Bounds on ground-state correlations in the extended Hubbard model on the plaquette ladder at n = 3/8

Spin-½ electrons move on an infinite one-dimensional lattice with sites A, B, C and D in each cell. Each cell's bonds, with the far end's cell offset in brackets, are of three types:
  α (in plaquettes): A–B, C–D, with t = 1, V = 1.5
  β (in plaquettes): A–C, B–D, with t = 1, V = 1.5
  γ (between plaquettes): B–A(1), D–C(1), with t = 0.8, V = 1.2
Each site has three bonds.

  H = Σ_bonds [−t T_ij + V n_i n_j] + Σ_sites U d_i,

with T_ij = Σ_σ (c†_iσ c_jσ + h.c.), n_i = n_i↑ + n_i↓ and d_i = n_i↑ n_i↓. Here U = 2. There are n = 3/8 electrons per site, or 3/2 per cell, and e is the ground-state energy per site. What can be proved about ⟨d(A0)⟩ and ⟨n(A0) n(B0)⟩ and about other local means, in any ground state averaged over the translations and point symmetries of H? Sites are named by position, so B1 is site B of cell 1.

Bounds and proved ranges are rounded outwards (lower ends down, upper ends up), and a tiny safety margin can shift even round values. Percentages and ratios come from the printed numbers.

Averaging also over spin rotations changes none of the means bounded here. The state's expectation values (moments) have the given density, and obey four more kinds of constraint. Minimizing and maximizing a mean over all symmetric moments that do so is a semidefinite program, whose dual certifies the range.

Positivity: ⟨O†O⟩ ≥ 0 for every O on one bond, and for all linear combinations of the following. Operators are taken from windows: those of radius 0 to 2, counted in bonds, around the sites B0 A1 hold 2, 6 and 10 sites. The largest supplies c_i; b_i. That of radius 1 supplies S_i; {n_i, n_i²}; c_i c_i; c†_i c_j; c_i c_j; ñ_i c_j; S_i c_j; c†_i c_j c_j; S_i S_j; S_i c_l. Here a pair i, j is a bond; l is two bonds from i; ñ_i = n_i − 1; b_iσ = (2n_i,−σ − 1)c_iσ; S is the spin. Adjoints and all spin components are included. Positivity is also imposed for all O on the sites A0 B0 C0, B0 D0 A1 and A0 B0 A1. These involve 780 moments and give e ≥ −0.7471.

Energy: a ground state lies below every trial state. Uncorrelated sites, filled at random so as to minimize just the on-site terms, have energy 189/640. A Hartree–Fock state with no appreciable local spins and about equal densities on all sites gives e ≤ −0.6532. Matrix-product states of bond dimension 16, 40 and 100 give e ≤ −0.6771, −0.6835 and −0.6848. So the moments' energy is held below −0.6848.

Stationarity: ⟨[H, O]⟩ = 0 for every number-conserving O. A search among O of low degree gave ten independent equations with no new moments, raising the bound to −0.7462.

Stability: the state is a ground state of H − μN for some chemical potential μ, so ⟨O†[H − μN, O]⟩ ≥ 0. This is imposed for linear combinations of one-site operators from the window of radius 1. Since μ is unknown, they have to conserve N. For Hermitian O it is the sum rule ⟨[O, [H, O]]⟩ ≥ 0, and with X_ij = Σ_σ (c†_iσ c_jσ + h.c.) n_i,−σ:
  O = d(A1) gives ⟨X(A1,B1)⟩ + ⟨X(A1,C1)⟩ + 0.8⟨X(B0,A1)⟩ ≥ 0;
  O = n(A1) gives ⟨T(A1,B1)⟩ + ⟨T(A1,C1)⟩ + 0.8⟨T(B0,A1)⟩ ≥ 0.

The table has the proved ranges as constraints are added, and then as some are weakened again.
constraints | ⟨d(A0)⟩ | ⟨n(A0) n(B0)⟩ | seconds
single bonds and energy | 0.0000 to 0.0831 | 0.000 to 0.263 | <0.1
positivity and energy | 0.0002 to 0.0536 | 0.001 to 0.133 | 2
+ stationarity | 0.0034 to 0.0399 | 0.004 to 0.118 | 2
+ stability | 0.0034 to 0.0399 | 0.004 to 0.118 | 2
all four, with the mean-field ceiling −0.6532 | 0.0012 to 0.0470 | 0.000 to 0.139 | 2
no energy ceiling | 0.0000 to 0.1876 | 0.000 to 0.751 | 2
no energy ceiling and no stability | 0.0000 to 0.1876 | 0.000 to 0.751 | 2
For ⟨d(A0)⟩, stationarity narrows the range by 32%. With no ceiling it is 5.1 times as wide. For ⟨n(A0) n(B0)⟩, stationarity narrows the range by 14%. With no ceiling it is 6.6 times as wide.

With all constraints, and P_ij = c†_i↑ c†_i↓ c_j↓ c_j↑ + h.c., the proved ranges are these, beside uncertified values.
mean | bonds apart | proved range | best trial state | mean field
⟨d(A0)⟩ | 0 | 0.0034 to 0.0399 | 0.0222 | 0.0352
⟨T(A0,B0)⟩ | 1 | 0.425 to 0.736 | 0.620 | 0.640
⟨T(B0,D0)⟩ | 1 | 0.441 to 0.750 | 0.725 | 0.750
⟨T(B0,A1)⟩ | 1 | 0.256 to 0.691 | 0.513 | 0.529
⟨T(A0,D0)⟩ | 2 | 0.310 to 0.726 | 0.606 | 0.640
⟨T(B0,C1)⟩ | 2 | 0.192 to 0.674 | 0.502 | 0.529
⟨S(B0)·S(A1)⟩ | 1 | −0.086 to 0.015 | −0.025 | −0.026
⟨S(B0)·S(D0)⟩ | 1 | −0.075 to 0.001 | −0.046 | −0.053
⟨S(A0)·S(B0)⟩ | 1 | −0.071 to 0.010 | −0.032 | −0.038
⟨S(A0)·S(D0)⟩ | 2 | −0.133 to 0.027 | −0.057 | −0.038
⟨n(A0) n(B0)⟩ | 1 | 0.004 to 0.118 | 0.069 | 0.089
⟨n(B0) n(A1)⟩ | 1 | 0.018 to 0.149 | 0.084 | 0.106
⟨n(B0) n(D0)⟩ | 1 | 0.010 to 0.108 | 0.061 | 0.070
⟨n(A0) n(D0)⟩ | 2 | 0.015 to 0.251 | 0.116 | 0.089
⟨P(A0,B0)⟩ | 1 | −0.035 to 0.074 | 0.030 | 0.051
⟨P(B0,A1)⟩ | 1 | −0.034 to 0.076 | 0.020 | 0.035

The sign of the spin correlation is left open for ⟨S(B0)·S(A1)⟩, ⟨S(B0)·S(D0)⟩, ⟨S(A0)·S(B0)⟩ and ⟨S(A0)·S(D0)⟩. The energy itself is known to 6.3% of the 0.9801 gained over the uncorrelated sites: −0.7462 ≤ e ≤ −0.6848.